Be₂⁷⁺ at a bond length of 6, lowest δg state: bounding the mean distance from a nucleus from both sides by a moment bootstrap

An electron moves around two fixed nuclei on the z axis: A, of charge 4, at z = −3, and B, of charge 4, at z = 3. Its distances are a from A and b from B. E is the lowest level with angular momentum 2 about the z axis. In atomic units, without the constant Coulomb energy between A and B,
  H = −∇²/2 + V, with V = −4/a − 4/b.
Take it as known from a trial state that E ≤ −1.565983. The trial state's other means are not bounds, however. The task is to bound the mean distance from a nucleus in the exact state, without a basis set.

Use the prolate spheroidal coordinates λ = (a + b)/6 and μ = (a − b)/6, and let p = λ² − μ², so that λ ≥ 1, −1 ≤ μ ≤ 1 and V = −8λ/(3p). The lowest state is unique and has no nodes beyond those that its symmetry forces, so it is χ times a function of λ and μ that is even in μ, where χ = (x + iy)². As ∇²χ = 0, ∇²(χf) = χΔf, where Δf = ∇²f + 2∇χ·∇f/χ. Then
  |∇λ|² = (λ² − 1)/(9p), |∇μ|² = (1 − μ²)/(9p), ∇λ·∇μ = 0, Δλ = 2λ/(3p), Δμ = −2μ/(3p).
The quantity to bound is the mean of O = 3λ. In the trial state, which comes from a large variational calculation, this mean is about 4.31 (computed).

Let ψ be the lowest state, ⟨X⟩ the mean of X with weight |ψ|², and g = ∇ ln(ψ/χ). For any function f, ⟨f(H − E)⟩ = 0, which after integrating by parts reads
  ⟨f|g|²/2 + f(V − E) − Δf/4⟩ = 0.
For any vector field Y, integrating by parts gives
  ⟨Y·g + div Y/2⟩ = 0,
where div includes the weight |χ|², so that div(h∇v) = ∇h·∇v + hΔv. Here Y and ∇f must stay bounded near the charges, have no jumps, and grow at most like a power, so that no boundary term is left. The bootstrap keeps a few of these identities, forgets that they come from a wave function, and allows any probability distribution of the configuration and of g that satisfies them. The bound is the most extreme mean of any allowed distribution. An identity that this distribution already satisfies can't improve it alone. One that it violates may not either, if other distributions tie with it. To prove a bound, add the identities with multipliers, so that f and Y become sums. Completing the square in g gives
  ⟨f(V − E) − Δf/4 + div Y/2 − |Y|²/(2f)⟩ ≤ 0, provided that f ≥ 0.
As f ≥ 0, this stays true with E raised to −1.565983. Call the function in these brackets U. Then if O + U ≥ C everywhere, ⟨O⟩ ≥ C, and if O − U ≤ C everywhere, ⟨O⟩ ≤ C. “Proved” means that this was verified rigorously for all configurations by Bernstein subdivision. Proved bounds are rounded outwards. Limits are for ε → 0⁺, and a vanishing probability can still add to a mean that is large there. The distributions are rounded, so they meet even the kept identities only to within about 3% of their terms.

Each round scans a list of 26 simple identities for single additions, taking each f with its matching Y. It also looks for groups, by adding all the identities up to some degree and, if they gain, dropping the least useful in turn. It sets aside additions that gain too little, are numerically doubtful, or would bring more than 6 new identities or 14 in all. Of the rest it keeps the one with the largest estimate of ln(old gap/new gap)/(n + 1), even if another has a better bound. Here n is the number of identities added, and the gap is to the trial state's mean of O. Any other additions shown are picked afterwards, and only if their bounds are worse and don't nearly tie. The tests on the distributions also come afterwards, and play no part in the choice.

First the lower bound. Start with (1) and (2):
  (1) f = 1: ⟨|g|²⟩/2 − 8⟨λ/p⟩/3 − E = 0.
  (2) Y = ∇λ: ⟨∇λ·g⟩ + ⟨λ/p⟩/3 = 0.
With f = 0.1 and Y = 1.2∇λ, ⟨O⟩ ≥ 3.28 is proved.
The allowed distribution with the smallest ⟨O⟩ is about this one (computed), which no wave function has:
  probability 0.63 at λ = 1.15, μ = 1 (on the axis, 0.45 from B), with g = −12∇λ
  probability 0.37 at λ = 1, μ = 0 (between A and B, in the midplane), with g = −12∇λ

Round 1. Some of the candidate identities, tested on this distribution with E = −1.565983:
  (3) Y = μ∇μ: ⟨μ∇μ·g⟩ + ⟨1/p⟩/18 − 7⟨μ²/p⟩/18 = 0.
    Here the left side is 0 + 0.129 − 0.760 ≈ −0.631.
  (4) f = λ: ⟨λ|g|²⟩/2 − ⟨λ/p⟩/6 − 8⟨λ²/p⟩/3 − E⟨λ⟩ = 0.
    Here the left side is 5.80 − 0.44 − 7.88 + 1.71 ≈ −0.81.
  (5) Y = λ∇λ: ⟨λ∇λ·g⟩ + 7⟨λ²/p⟩/18 − ⟨1/p⟩/18 = 0.
    Here the left side is −0.97 + 1.15 − 0.13 ≈ 0.05.
  (6) f = λ²: ⟨λ²|g|²⟩/2 + ⟨1/p⟩/18 − 7⟨λ²/p⟩/18 − 8⟨λ³/p⟩/3 − E⟨λ²⟩ = 0.
    Here the left side is 6.67 + 0.13 − 1.15 − 8.91 + 1.88 ≈ −1.38.
  (7) Y = λ²∇λ: ⟨λ²∇λ·g⟩ + 4⟨λ³/p⟩/9 − ⟨λ/p⟩/9 = 0.
    Here the left side is −1.11 + 1.48 − 0.29 ≈ 0.08.
Adding identities to those kept so far would give (computed):
  (3): ⟨O⟩ ≥ 3.82
  (4) and (5): no gain (meaning under about 1% of what is left to gain)
  (6) and (7): no gain
Keep (3). With f = 1.8 and Y = 11∇λ − 8μ∇μ, ⟨O⟩ ≥ 3.82 is proved.
The allowed distribution with the smallest ⟨O⟩ is about this one (computed), which no wave function has:
  probability 1 at λ = 1.28, μ = 0.67 (1.8 from B), with g = −6.11∇λ + 2.98∇μ

Round 2. Some of the candidate identities, tested on this distribution with E = −1.565983:
  (8) f = λμ²: ⟨λμ²|g|²⟩/2 − ⟨λ/p⟩/18 + 2⟨λμ²/p⟩/9 − 8⟨λ²μ²/p⟩/3 − E⟨λμ²⟩ = 0.
    Here the left side is 0.77 − 0.06 + 0.11 − 1.65 + 0.90 ≈ 0.07.
  (9) Y = λμ²∇λ: ⟨λμ²∇λ·g⟩ + 7⟨λ²μ²/p⟩/18 − ⟨μ²/p⟩/18 = 0.
    Here the left side is −0.209 + 0.240 − 0.021 ≈ 0.010.
  (4) as above.
    Here the left side is 1.72 − 0.18 − 3.67 + 2.00 ≈ −0.13.
  (10) f = μ²: ⟨μ²|g|²⟩/2 − ⟨1/p⟩/18 + 7⟨μ²/p⟩/18 − 8⟨λμ²/p⟩/3 − E⟨μ²⟩ = 0.
    Here the left side is 0.60 − 0.05 + 0.15 − 1.29 + 0.70 ≈ 0.11.
  (11) Y = μ²∇λ: ⟨μ²∇λ·g⟩ + ⟨λμ²/p⟩/3 = 0.
    Here the left side is −0.164 + 0.161 ≈ −0.003.
  (6) as above.
    Here the left side is 2.20 + 0.05 − 0.54 − 4.70 + 2.57 ≈ −0.42.
  (5) as above.
    Here the left side is −0.466 + 0.536 − 0.047 ≈ 0.023.
  (7) as above.
    Here the left side is −0.597 + 0.784 − 0.120 ≈ 0.067.
Adding identities to those kept so far would give (computed):
  (8) and (9): ⟨O⟩ ≥ 3.90
  (4), (6), (10) and (11): ⟨O⟩ ≥ 4.13
  (10) and (11): ⟨O⟩ ≥ 3.93
  (4) and (5): ⟨O⟩ ≥ 3.91
  (6) and (7): no gain
Keep (4), (6), (10) and (11). Leaving one of them out would give, for example (computed):
  (4), (10) and (11) alone: ⟨O⟩ ≥ 3.93
  (4), (6) and (10) alone: ⟨O⟩ ≥ 4.02
With f = 8.07 − 2.6λ + 0.4λ² + 3.3μ² and Y = (27.5 + 15μ²)∇λ − 27μ∇μ, ⟨O⟩ ≥ 4.127 is proved.
The allowed distribution with the smallest ⟨O⟩ is left out, because once rounded it would make an addition that gains look useless.

Round 3. Some of the candidate identities:
  (12) Y = λμ⁴∇λ: ⟨λμ⁴∇λ·g⟩ + 7⟨λ²μ⁴/p⟩/18 − ⟨μ⁴/p⟩/18 = 0.
  (13) f = λμ⁴: ⟨λμ⁴|g|²⟩/2 − ⟨λμ²/p⟩/3 + 5⟨λμ⁴/p⟩/6 − 8⟨λ²μ⁴/p⟩/3 − E⟨λμ⁴⟩ = 0.
  (14) Y = λμ∇μ: ⟨λμ∇μ·g⟩ + ⟨λ/p⟩/18 − 7⟨λμ²/p⟩/18 = 0.
Adding identities to those kept so far would give (computed):
  (7): ⟨O⟩ ≥ 4.142
  (12) and (13): ⟨O⟩ ≥ 4.211
  (14): no gain
Keep (12) and (13). Leaving one of them out would give, for example (computed):
  (12) alone: ⟨O⟩ ≥ 4.137
  (13) alone: ⟨O⟩ ≥ 4.146
With f = 13.853 − 4.2λ + 0.8λ² + 9.18μ² − 3λμ⁴ and Y = (47.5 + 40μ² − 13λμ⁴)∇λ − 53μ∇μ, ⟨O⟩ ≥ 4.206 is proved.
The allowed distribution with the smallest ⟨O⟩ is about this one (computed), which no wave function has:
  probability 0.35 at λ = 1.15, μ = 0.43 (2.2 from B), with g = −4.66∇λ + 1.95∇μ
  probability 0.25 at λ = 1.75, μ = 0.22 (4.6 from B), with g = −5.26∇λ + 1.2∇μ
  probability 0.2 at λ = 1.4, μ = 0.79 (1.8 from B), with g = −4.79∇λ + 3.07∇μ
  probability 0.2 at λ = 1.43, μ = 0.78 (2.0 from B), with g = −4.82∇λ + 3.07∇μ

Round 4. Some of the candidate identities, tested on this distribution with E = −1.565983:
  (5) as above.
    Here the left side is −0.453 + 0.482 − 0.038 ≈ −0.009.
  (7) as above.
    Here the left side is −0.683 + 0.769 − 0.101 ≈ −0.015.
  (14) as above.
    Here the left side is 0.073 + 0.050 − 0.126 ≈ −0.003.
Adding identities to those kept so far would give (computed):
  (5): ⟨O⟩ ≥ 4.223
  (7): ⟨O⟩ ≥ 4.217
  (5), (7) and (14): ⟨O⟩ ≥ 4.246
Keep (5), (7) and (14). Leaving one of them out would give, for example (computed):
  (5) and (7) alone: ⟨O⟩ ≥ 4.224
  (5) and (14) alone: ⟨O⟩ ≥ 4.226
With f = 23.878 − 16.67λ + 3λ² + 6.66μ² − 2.3λμ⁴ and Y = (83.69 − 50λ + 8λ² + 33μ² − 13λμ⁴)∇λ + (26λμ − 73μ)∇μ, ⟨O⟩ ≥ 4.243 is proved.

Now the upper bound. Start with (1) and (2).
No bound is found with these alone, so the search first adds (3) and (4).
With f = 1.6 + 1.92λ and Y = 16∇λ − 20μ∇μ, ⟨O⟩ ≤ 4.83 is proved.
The allowed distribution with the largest ⟨O⟩ is about this one (computed), which no wave function has:
  probability 1 at λ = 1.52, μ = 0.68 (2.5 from B), with g = −3.54∇λ + 3.01∇μ
  probability 0.087ε at λ = 1/ε + 1, μ = 1 (far away, on the axis, on the side of B), with g = 0

Round 1. Some of the candidate identities, tested on this distribution with E = −1.565983:
  (5) as above.
    Here the left side is −0.424 + 0.486 − 0.030 ≈ 0.032.
  (11) as above.
    Here the left side is −0.129 + 0.127 ≈ −0.002.
  (14) as above.
    Here the left side is 0.101 + 0.046 − 0.148 ≈ −0.001.
Adding identities to those kept so far would give (computed):
  (5): ⟨O⟩ ≤ 4.68
  (11): no gain
  (14): no gain
Keep (5). With f = 0.18 + 3λ and Y = (6 + 8λ)∇λ − 20μ∇μ, ⟨O⟩ ≤ 4.68 is proved.
The allowed distribution with the largest ⟨O⟩ is about this one (computed), which no wave function has:
  probability 0.9 at λ = 1.63, μ = 0.7 (2.8 from B), with g = −3.76∇λ + 2.76∇μ
  probability 0.1 at λ = 1, μ = 0.65 (between A and B, 1.1 from B), with g = −4.4∇λ + 4.09∇μ

Round 2. Some of the candidate identities, tested on this distribution with E = −1.565983:
  (14) as above.
    Here the left side is 0.104 + 0.047 − 0.157 ≈ −0.006.
  (15) Y = μ³∇μ: ⟨μ³∇μ·g⟩ + ⟨μ²/p⟩/6 − ⟨μ⁴/p⟩/2 = 0.
    Here the left side is 0.0348 + 0.0461 − 0.0653 ≈ 0.0156.
  (11) as above.
    Here the left side is −0.141 + 0.135 ≈ −0.006.
  (6) as above.
    Here the left side is 1.77 + 0.03 − 0.50 − 5.26 + 3.90 ≈ −0.06.
  (7) as above.
    Here the left side is −0.764 + 0.876 − 0.094 ≈ 0.018.
  (10) as above.
    Here the left side is 0.35 − 0.03 + 0.11 − 1.08 + 0.76 ≈ 0.11.
Adding identities to those kept so far would give (computed):
  (14): ⟨O⟩ ≤ 4.58
  (15): ⟨O⟩ ≤ 4.59
  (6) and (7): ⟨O⟩ ≤ 4.65
  (10) and (11): ⟨O⟩ ≤ 4.49
Keep (10) and (11). Leaving one of them out would give, for example (computed):
  (11) alone: ⟨O⟩ ≤ 4.67
  (10) alone: ⟨O⟩ ≤ 4.58
With f = 0.5 + 3.8λ + 3.7μ² and Y = (7 + 13λ + 14μ²)∇λ − 31μ∇μ, ⟨O⟩ ≤ 4.495 is proved.
The allowed distribution with the largest ⟨O⟩ is about this one (computed), which no wave function has:
  probability 0.715 at λ = 1.41, μ = 0.58 (2.5 from B), with g = −4.23∇λ + 2.53∇μ
  probability 0.12 at λ = 2.2, μ = 0 (in the midplane), with g = −4.02∇λ
  probability 0.1 at λ = 1.59, μ = 1 (on the axis, 1.8 from B), with g = −4.07∇λ + 3.03∇μ
  probability 0.065 at λ = 1, μ = 0.55 (between A and B, 1.4 from B), with g = −4.47∇λ + 3.15∇μ

Round 3. Some of the candidate identities, tested on this distribution with E = −1.565983:
  (16) f = μ⁴: ⟨μ⁴|g|²⟩/2 − ⟨μ²/p⟩/3 + ⟨μ⁴/p⟩ − 8⟨λμ⁴/p⟩/3 − E⟨μ⁴⟩ = 0.
    Here the left side is 0.155 − 0.080 + 0.123 − 0.484 + 0.293 ≈ 0.007.
  (17) Y = μ⁴∇λ: ⟨μ⁴∇λ·g⟩ + ⟨λμ⁴/p⟩/3 = 0.
    Here the left side is −0.0680 + 0.0606 ≈ −0.0074.
  (18) Y = λ²μ∇μ: ⟨λ²μ∇μ·g⟩ + ⟨λ²/p⟩/18 − 7⟨λ²μ²/p⟩/18 = 0.
    Here the left side is 0.106 + 0.069 − 0.188 ≈ −0.013.
  (14) as above.
    Here the left side is 0.079 + 0.048 − 0.131 ≈ −0.004.
  (6) as above.
    Here the left side is 1.73 + 0.03 − 0.48 − 4.89 + 3.63 ≈ 0.02.
  (7) as above.
    Here the left side is −0.720 + 0.815 − 0.096 ≈ −0.001.
Adding identities to those kept so far would give (computed):
  (16) and (17): ⟨O⟩ ≤ 4.409
  (18): ⟨O⟩ ≤ 4.459
  (14): ⟨O⟩ ≤ 4.448
  (6) and (7): ⟨O⟩ ≤ 4.463
Keep (16) and (17). Leaving one of them out would give, for example (computed):
  (16) alone: no gain
  (17) alone: ⟨O⟩ ≤ 4.478
With f = 2.22 + 3.97λ + 8.3μ² − 4.2μ⁴ and Y = (12.5 + 15λ + 40μ² − 26μ⁴)∇λ − 45μ∇μ, ⟨O⟩ ≤ 4.414 is proved.
The allowed distribution with the largest ⟨O⟩ is about this one (computed), which no wave function has:
  probability 0.466 at λ = 1.53, μ = 0.43 (3.3 from B), with g = −4.33∇λ + 2∇μ
  probability 0.38 at λ = 1.4, μ = 0.79 (1.8 from B), with g = −4.27∇λ + 3.14∇μ
  probability 0.11 at λ = 1, μ = 0.34 (between A and B, 2.0 from B), with g = −4.48∇λ + 2.16∇μ
  probability 0.044 at λ = 2.6, μ = 0 (in the midplane), with g = −4.11∇λ

Round 4. Some of the candidate identities, tested on this distribution with E = −1.565983:
  (14) as above.
    Here the left side is 0.076 + 0.048 − 0.126 ≈ −0.002.
  (9) as above.
    Here the left side is −0.153 + 0.177 − 0.013 ≈ 0.011.
  (18) as above.
    Here the left side is 0.106 + 0.068 − 0.177 ≈ −0.003.
Adding identities to those kept so far would give (computed):
  (14): ⟨O⟩ ≤ 4.366
  (9): ⟨O⟩ ≤ 4.404
  (18): ⟨O⟩ ≤ 4.392
Keep (14). With f = −2.608 + 7.3λ + 7.6μ² − 3.5μ⁴ and Y = (−9.38 + 31λ + 30μ² − 7μ⁴)∇λ + (2.9μ − 33λμ)∇μ, ⟨O⟩ ≤ 4.368 is proved.

Together, 4.243 ≤ ⟨O⟩ ≤ 4.368.